A wire network of eight cells at flux 1/3 per square

· · · · 1 2 3
· · 4 4 5 2 ·
· · 6 7 5 2 ·
8 8 8 · · · ·
8 · · · · · ·

Equal digits mark the unit squares of one cell, and thin wires follow the cells' outlines. With f = 1/3 flux quanta per square, bound the lowest eigenvalue λ of (−i d/ds − a)², where a is the vector potential along a wire and junctions are Kirchhoff. In a superconductor, λ sets the Little–Parks shift of Tc.

Bounds are rounded outwards (lower ones down, upper ones up). Percentages come from the printed bounds.

From the picture's lower left corner, the junctions are at A(5, 5), B(6, 5), C(4, 4), D(5, 4), E(6, 4), F(2, 3), G(3, 3), H(4, 3), I(2, 2), J(3, 2), K(4, 2), L(5, 2). A ring of length P whose flux is δ from an integer costs at least (2πδ/P)². Share out each wire's kinetic energy among rings:

cells enclosed | wires | P | flux | level | share | share×level ≥
1 | AC AD CD | 4 | 1/3 | π²/36 | 1/4 | 0.0685
3 | BE BE′ | 4 | 1/3 | π²/36 | 1/4 | 0.0685
4 | CF CH FG GH | 6 | 2/3 | π²/81 | 1/4 | 0.0304
5 | CD CH DL HK KL | 6 | 2/3 | π²/81 | 1/4 | 0.0304
6 | FG FI GJ IJ | 4 | 1/3 | π²/36 | 1/4 | 0.0685
7 | GH GJ HK JK | 4 | 1/3 | π²/36 | 1/4 | 0.0685
8 | IJ IJ′ | 10 | 4/3 | π²/225 | 3/4 | 0.0328
2, 3 | AB AD BE′ DL EL | 10 | 4/3 | π²/225 | 1/2 | 0.0219
2, 5 | AB AD BE CD CH EL HK KL | 10 | 5/3 | π²/225 | 1/4 | 0.0109
6, 8 | FG FI GJ IJ′ | 12 | 5/3 | π²/324 | 1/4 | 0.0076
4, 5, 7 | CD CF DL FG GJ JK KL | 10 | 5/3 | π²/225 | 1/4 | 0.0109
1, 2, 3, 5 | AB AC BE′ CH EL HK KL | 12 | 7/3 | π²/324 | 1/4 | 0.0076

No wire's shares may exceed 1 in all, and each wire collects share×level from every ring through it. The phase θ is for later.

wire | cells beside it | ℓ | θ = 2πf∫x dy | share used | cost per probability
AB | 2 | 1 | 0 | 1 | 0.0219 + 0.0109 + 0.0076 = 0.0404
AC | 1 | 2 | −8π/3 | 1/2 | 0.0685 + 0.0076 = 0.0761
AD | 1, 2 | 1 | −10π/3 | 1 | 0.0685 + 0.0219 + 0.0109 = 0.1013
BE | 2, 3 | 1 | −4π | 1/2 | 0.0685 + 0.0109 = 0.0794
BE′ | 3 | 3 | −14π/3 | 1 | 0.0685 + 0.0219 + 0.0076 = 0.0980
CD | 1, 5 | 1 | 0 | 1 | 0.0685 + 0.0304 + 0.0109 + 0.0109 = 0.1207
CF | 4 | 3 | −4π/3 | 1/2 | 0.0304 + 0.0109 = 0.0413
CH | 4, 5 | 1 | −8π/3 | 1 | 0.0304 + 0.0304 + 0.0109 + 0.0076 = 0.0793
DL | 2, 5 | 2 | −20π/3 | 1 | 0.0304 + 0.0219 + 0.0109 = 0.0632
EL | 2 | 3 | −8π | 1 | 0.0219 + 0.0109 + 0.0076 = 0.0404
FG | 4, 6 | 1 | 0 | 1 | 0.0304 + 0.0685 + 0.0076 + 0.0109 = 0.1174
FI | 6 | 1 | −4π/3 | 1/2 | 0.0685 + 0.0076 = 0.0761
GH | 4, 7 | 1 | 0 | 1/2 | 0.0304 + 0.0685 = 0.0989
GJ | 6, 7 | 1 | −2π | 1 | 0.0685 + 0.0685 + 0.0076 + 0.0109 = 0.1555
HK | 5, 7 | 1 | −8π/3 | 1 | 0.0304 + 0.0685 + 0.0109 + 0.0076 = 0.1174
IJ | 6, 8 | 1 | 0 | 1 | 0.0685 + 0.0328 = 0.1013
IJ′ | 8 | 9 | 8π/3 | 1 | 0.0328 + 0.0076 = 0.0404
JK | 7 | 1 | 0 | 1/2 | 0.0685 + 0.0109 = 0.0794
KL | 5 | 1 | 0 | 1 | 0.0304 + 0.0109 + 0.0109 + 0.0076 = 0.0598

The cheapest wire bounds the whole, so λ ≥ 0.0404, set by AB, EL and IJ′. From above, London's trial state has constant modulus. If its phase winds (0, 1, 0, 1, 1, 0, 0, 1) times around the cells, its loop currents 2πj obey Kirchhoff's equations, with lengths as resistances and winding − flux as the source:

4j₁ − j₂ − j₅ = −1/3
−j₁ + 8j₂ − j₃ − 2j₅ = 1 − 1
−j₂ + 4j₃ = −1/3
6j₄ − j₅ − j₆ − j₇ = 1 − 2/3
−j₁ − 2j₂ − j₄ + 6j₅ − j₇ = 1 − 2/3
−j₄ + 4j₆ − j₇ − j₈ = −1/3
−j₄ − j₅ − j₆ + 4j₇ = −1/3
−j₆ + 10j₈ = 1 − 4/3

Thus j ≈ (−0.08090, −0.01485, −0.08705, 0.02419, 0.02457, −0.11332, −0.09947, −0.04467), and Σj×(right side) ≈ 0.15806. Times 4π², over the total length 35, this gives λ ≤ 0.1783. The windings (0, 1, 0, 1, 1, 0, 0, 2) give the next-lowest value, 0.1938.

Solving on each wire gives an exact count. The levels below k² number Σ⌊kℓ/π⌋ plus the negative pivots of the Hermitian matrix with diagonal Σ cot kℓ and off-diagonals −Σexp(iθ)/sin kℓ.

Here every kℓ is below π, so only the pivots count.

k | pivots, A to L | count
0.309 | 7.67, 5.61, 7.94, 4.82, 3.04, 6.77, 7.80, 6.38, 1.64, 1.78, 2.93, 0.0058 | 0
0.3091 | 7.67, 5.60, 7.93, 4.82, 3.04, 6.77, 7.80, 6.38, 1.63, 1.74, 2.84, −0.121 | 1

The count gives 0.095481 ≤ λ ≤ 0.095543. The rings reach 42% of that upper bound, and London's exceeds it by 87%.

The three methods at this and other fields:

flux f | rings' bound, best shares | λ | London's bound | windings
1/16 | 0.0262 | 0.0448 to 0.0449 | 0.0463 | (0, 0, 0, 0, 0, 0, 0, 0)
1/8 | 0.0574 | 0.0984 to 0.0985 | 0.128 | (0, 1, 0, 0, 0, 0, 0, 1)
3/16 | 0.0349 | 0.0726 to 0.0727 | 0.139 | (0, 1, 0, 1, 0, 0, 0, 1)
1/4 | 0.0379 | 0.0670 to 0.0671 | 0.166 | (0, 1, 0, 1, 1, 0, 0, 1)
1/3 | 0.0420 | 0.095481 to 0.095543 | 0.179 | (0, 1, 0, 1, 1, 0, 0, 1)
3/8 | 0.0686 | 0.100 to 0.101 | 0.217 | (0, 1, 0, 1, 1, 0, 0, 2)
1/2 | 0.0501 | 0.0756 to 0.0757 | 0.265 | (0, 2, 0, 1, 1, 0, 1, 2)